One proton and three neutrons in the 0g9/2 shell with a schematic force: bounds on the lowest I = 10, T = 1 level

One proton and three neutrons occupy one j = 9/2 orbit, a finite basis of 20 states. In MeV,
H = 2 n₀ − n₁ + 3 n₂ − n₃ − n₄ + 3 n₅ + 2 n₇ + 3 n₈ − 2 n₉,
where n_J counts the pairs of angular momentum J = 0, …, 9 (isospin 1 for even J, 0 for odd). Bound E, the lowest of the four levels with total spin I = 10 and isospin T = 1.

Bounds are rounded outwards (lower ones down, upper ones up). Gaps and percentages come from the printed numbers.

⟨H⟩ depends only on the mean n_J ≥ 0, so minimizing it under any conditions that every state obeys bounds E from below. There are 4·3/2 = 6 pairs, so E ≥ 6·(−2) = −12. Written as a sum over pairs, T² fixes Y = n₀ + n₂ + n₄ + n₆ + n₈ at T(T + 1)/2 + 3·4·2/8 = 4. Likewise I² fixes X = 2 n₁ + 6 n₂ + 12 n₃ + 20 n₄ + 30 n₅ + 42 n₆ + 56 n₇ + 72 n₈ + 90 n₉ at I(I + 1) + 4·2·j(j + 1) = 110 + 198 = 308. These sum rules give −5.82, at n₄ = 20/11, n₆ = 24/11 and n₉ = 2.

The square of the rank-k multipole operator (k = 2, …, 9) can't be negative. Recoupled into pairs, it is G_k = 4 + 2 Σ R_k(J) n_J ≥ 0, with R_k(J) = −10(−1)^J{9/2 9/2 J; 9/2 9/2 k} (a 6j symbol). The isovector one (k ≥ 1) is G′_k = 12 + 2 (Σ_(J even) − 3 Σ_(J odd)) R_k(J) n_J ≥ 0. The SO(5) quasi-spin Casimir gives n₀ = [(4 − v)(22 − v)/4 + t(t + 1) − 2]/10 at seniority v and reduced isospin t. State counting allows (v, t) = (4, 1), so n₀ = 0.

Of these 18 inequalities the minimum violates one. Each step imposes the violated one that raises the bound most.
1. G′₁ = 12 − (198 n₀ − 570 n₁ + 174 n₂ − 450 n₃ + 118 n₄ − 234 n₅ + 30 n₆ + 78 n₇ − 90 n₈ + 486 n₉)/99 is −64/99 there. Imposing G′₁ ≥ 0 gives E ≥ −5.60, at n₁ = 1/22, n₄ = 18/11, n₆ = 26/11 and n₉ = 43/22.
Now all 18 hold. The linear program's multipliers give a certificate, in which no term after the first is negative in this sector. Using Σ n_J = 6,
H = −123/22 + (43/11) n₀ + (51/11) n₂ + (5/44) n₃ + (95/22) n₅ + (159/44) n₇ + (18/11) n₈ + (45/128) G′₁ + (331/176) (Y − 4) + (1/32) (X − 308) ≥ −123/22.
Leaving out one group at a time, the linear program falls to −5.82 without the G′_k, and can spare seniority, the even-rank G_k or the odd-rank G_k.

Trial states in this sector bound E from above. One of greatest G₂, with n_J ≈ 0, 0, 0.84, 0.36, 0.91, 0.15, 0.67, 0.03, 1.59, 1.47, gives E ≤ 3.57. The best I = 10, T = 1 vector in 16 determinants (9 ms), with n_J ≈ 0, 0, 0.26, 0.25, 1.01, 0.34, 1.52, 0.14, 1.21, 1.27, gives E ≤ 1.92. The best vector's excess of 7.52 MeV over −5.60 comes from the certificate's terms (multiplier times value in the unrounded state), led by (45/128)·6.55 for G′₁ (31%), (18/11)·1.21 for n₈ (26%), (95/22)·0.341 for n₅ (20%), (51/11)·0.265 for n₂ (16%) and (159/44)·0.138 for n₇ (7%).

For O of the form a†a†a† (T1) or a†a†a (T2), the three-body terms of O†O + OO† ≥ 0 cancel, which leaves 49 matrix conditions on the n_J, of size ≤ 10. Step 1 violates four, above all T2 at rank 7/2 and isospin 1/2. That one implies 28 n₀ + 81 n₁ + 24 n₂ + 128 n₃ + 2 n₄ + 118 n₅ + 12 n₆ + 47 n₇ + 41 n₈ − 41 n₉ ≥ 0, where step 1 has −45, and this cut alone gives −4.66. With all 49, a minimum (uncertified) has n_J ≈ 0, 0.00, 0.00, 0.26, 1.41, 0.00, 2.22, 0.00, 0.37, 1.74.
conditions | E ≥ | gap | time
sum rules | −5.82 | 200% | <1 ms
linear program | −5.60 | 194% | 1 ms
+ T1 | −5.60 | 194% | 30 ms
+ T2 | −4.06 | 155% | 90 ms
Gaps to the upper bound are shares of the 3.87 MeV of binding below 5.79, the mean energy of all T = 1 states. So −4.06 ≤ E ≤ 1.92 MeV, with the lower bound from the T2 row, whose own certificate isn't printed.

Nearby spins have these numbers of levels, two lower bounds and upper bound.
I | levels | linear program | + T1, T2 | E ≤
6 | 7 | −7.72 | −6.58 | −2.08
7 | 8 | −7.28 | −6.26 | −0.71
8 | 6 | −6.78 | −5.86 | −0.56
9 | 6 | −6.22 | −5.18 | 0.28
10 | 4 | −5.60 | −4.06 | 1.92
11 | 4 | −4.82 | −2.82 | 1.76
12 | 2 | −3.40 | −1.47 | 2.37
13 | 2 | −0.80 | 0.02 | 4.11
A further trial vector, of unrestricted spin, puts the lowest T = 1 level at or below −2.68. Run on all 15 possible spins, listed or not, the linear program leaves I ≤ 12 for it, the least bound among the rest being −0.80 at I = 13. Adding T1 and T2 leaves I ≤ 11, the least bound among the rest being −1.47 at I = 12.